An infinite doubly bridged ribbon of BeBr₂, with a cell of 6.1 bohr and model ions

The chain runs along x with period a = 6.1 bohr, and each cell holds Be at (0, 0, 0) and Br at ±(1/2, 2.95, 0), given as (x/a, y, z) with y and z in bohr. The atoms are clamped model ions, with Z = 2, r_c = 1 for Be, and Z = 7, r_c = 0.8 for Br. They repel as point charges, and attract an electron by −Z[erf(2r/r_c + 2) + erf(2r/r_c − 2)]/2r. Electrons, N = 16 per cell, move in all of three-dimensional space with kinetic energy p²/2 and repulsion 1/r (atomic units). Bound the ground-state energy per cell, e, in the limit of long periodic supercells.

Bounds are rounded outwards (lower ones down, upper ones up). Gaps and percentages come from the printed numbers.

From below. Replace the repulsion by erf(r/s)/r with s = 1.4, which is smaller and has a positive Fourier transform. Its energy then lies above its tangent at any reference charge (Onsager). Neutralize each ion by Gaussian clouds ∝ exp(−r²/w²), with the charges Be 2 (w = 2.5); Br 7 (w = 1.6). The electrons become independent, and a cloud of charge q adds q erf(r/√(w² + s²))/r to its ion's potential, which makes it short-ranged:

r | 0.4 | 0.8 | 2 | 3 | 4
Be | 0.56 | 0.053 | −0.32 | −0.092 | −0.024
Br | 2.3 | −0.83 | −0.64 | −0.11 | −0.014

The constants per cell are −N/(s√π) = −6.448 for the electrons' self-energy, −21.373 for the clouds', and 0.938 from the leftover repulsions Σqq′ erfc(d/√(w² + w′² + s²))/d between sites at distance d. They come from these pairs, at unrounded d:

pair | d | number per cell | energy
Be–Br | 4.243 | 4 | 0.890
Br–Br | 5.900 | 1 | 0.014
Be–Be | 6.100 | 1 | 0.015
Br–Br | 6.100 | 2 | 0.019
others | – | – | 0.0003

Neumann walls can only lower the levels, so cut space at a centred tube of cross-section 15 × 12. Outside it the potential exceeds −0.0039, so nothing there lies below the Fermi level, −0.150. Each screened ion's potential is negative from the walls on, so adding its mirror images lowers the potential inside and makes it periodic. Those bands are certified with 4232 cosine and plane waves, where a Schur complement for the others costs 0.010, and on 18 k-points, where concavity in k costs 0.0065. With both allowances they sum to at least −5.477, and the occupied ones, with all but the farthest waves' part of that complement, are:

band | parity | near k = 0 | sampled range | electrons | energy
1 | even in y, even in z | −0.731 | −0.731 to −0.709 | 2 | −1.441
2 | odd in y, even in z | −0.709 | −0.709 to −0.689 | 2 | −1.398
3 | even in y, even in z | −0.295 | −0.325 to −0.287 | 2 | −0.600
4 | odd in y, even in z | −0.191 | −0.281 to −0.187 | 2 | −0.458
5 | even in y, even in z | −0.173 | −0.264 to −0.173 | 2 | −0.467
6 | even in y, odd in z | −0.219 | −0.219 to −0.186 | 2 | −0.407
7 | odd in y, odd in z | −0.192 | −0.192 to −0.166 | 2 | −0.359
8 | odd in y, even in z | −0.150 | −0.183 to −0.150 | 2 | −0.340
The energies total −5.470. Concavity, the farthest waves and rounding take off another 0.007.

From above. Take Bloch orbitals that vanish on the walls (3769 waves, periodic parts frozen around each of 6 k-points). Confining the electric field to the tube can only raise its energy (Thomson), which bounds the electrostatics by an Ewald sum over mirror images, whose cores only repel. The freezing damps exchange at separation r by no more than a factor 1 − (r/20)², and what lies beyond is negative and dropped.

trial state | kinetic | ions and Hartree ≤ | exchange ≤ | e ≤ | time
unpolarized | 9.271 | −31.446 | −5.240 | −27.41 | 7 s

The lower bound depends on the clouds as follows, each with its own s. The sums list the three constants in the order above, and gaps are relative to the trial state's exchange energy.

clouds | s | constants + bands | e ≥ | gap to −27.41, over 5.240 | time
points (w = 0) | 2.2 | −4.103 − 26.158 + 0.087 − 5.782 | −35.96 | 163% | 6 s
Be 2 (w = 2.5); Br 7 (w = 1.6) | 1.4 | −6.448 − 21.373 + 0.938 − 5.477 | −32.36 | 94% | 5 s

At fixed clouds, s trades two losses, measured here in the best trial state: the dropped repulsion erfc(r/s)/r, mirror images included, and the energy of the density's fluctuations about its mean.

s | dropped repulsion | fluctuations | constants + bands | e ≥
0.63 | 0.454 | 9.48 | −14.329 − 24.168 + 0.651 − 1.197 | −39.05
0.98 | 1.10 | 4.79 | −9.211 − 23.038 + 0.750 − 2.265 | −33.77
1.4 | 2.21 | 2.55 | −6.448 − 21.373 + 0.938 − 5.477 | −32.36
1.8 | 3.54 | 1.57 | −5.015 − 19.691 + 1.205 − 9.492 | −33.00
2.1 | 4.64 | 1.15 | −4.299 − 18.459 + 1.471 − 12.704 | −34.00

The walls can also be moved in. The spreads are the electrons' uncertified rms y and z.

tube | potential outside ≥ | e ≥ (Neumann) | spread | e ≤ (Dirichlet) | spread
11 × 8 | −0.25 | −33.07 | some at the floor | −26.80 | 2.92, 1.19
13 × 10 | −0.037 | −32.42 | 3.09, 1.24 | −27.33 | 3.01, 1.24
15 × 12 | −0.0039 | −32.36 | 3.06, 1.22 | −27.41 | 3.05, 1.26

So −32.36 ≤ e ≤ −27.41, a gap of 0.309 per electron. Per cell it is 94% of the trial exchange energy and 18% of the upper bound's size. Narrowing the tube to 11 × 8 costs 0.71 below and 0.61 above, and there the proved floor outside, which is not sharp, limits the Fermi level. At s = 1.4 the two losses make up 44.6% and 51.5% of the gap, and the band sum's allowances 0.3%, which leaves 3.6% for the rest.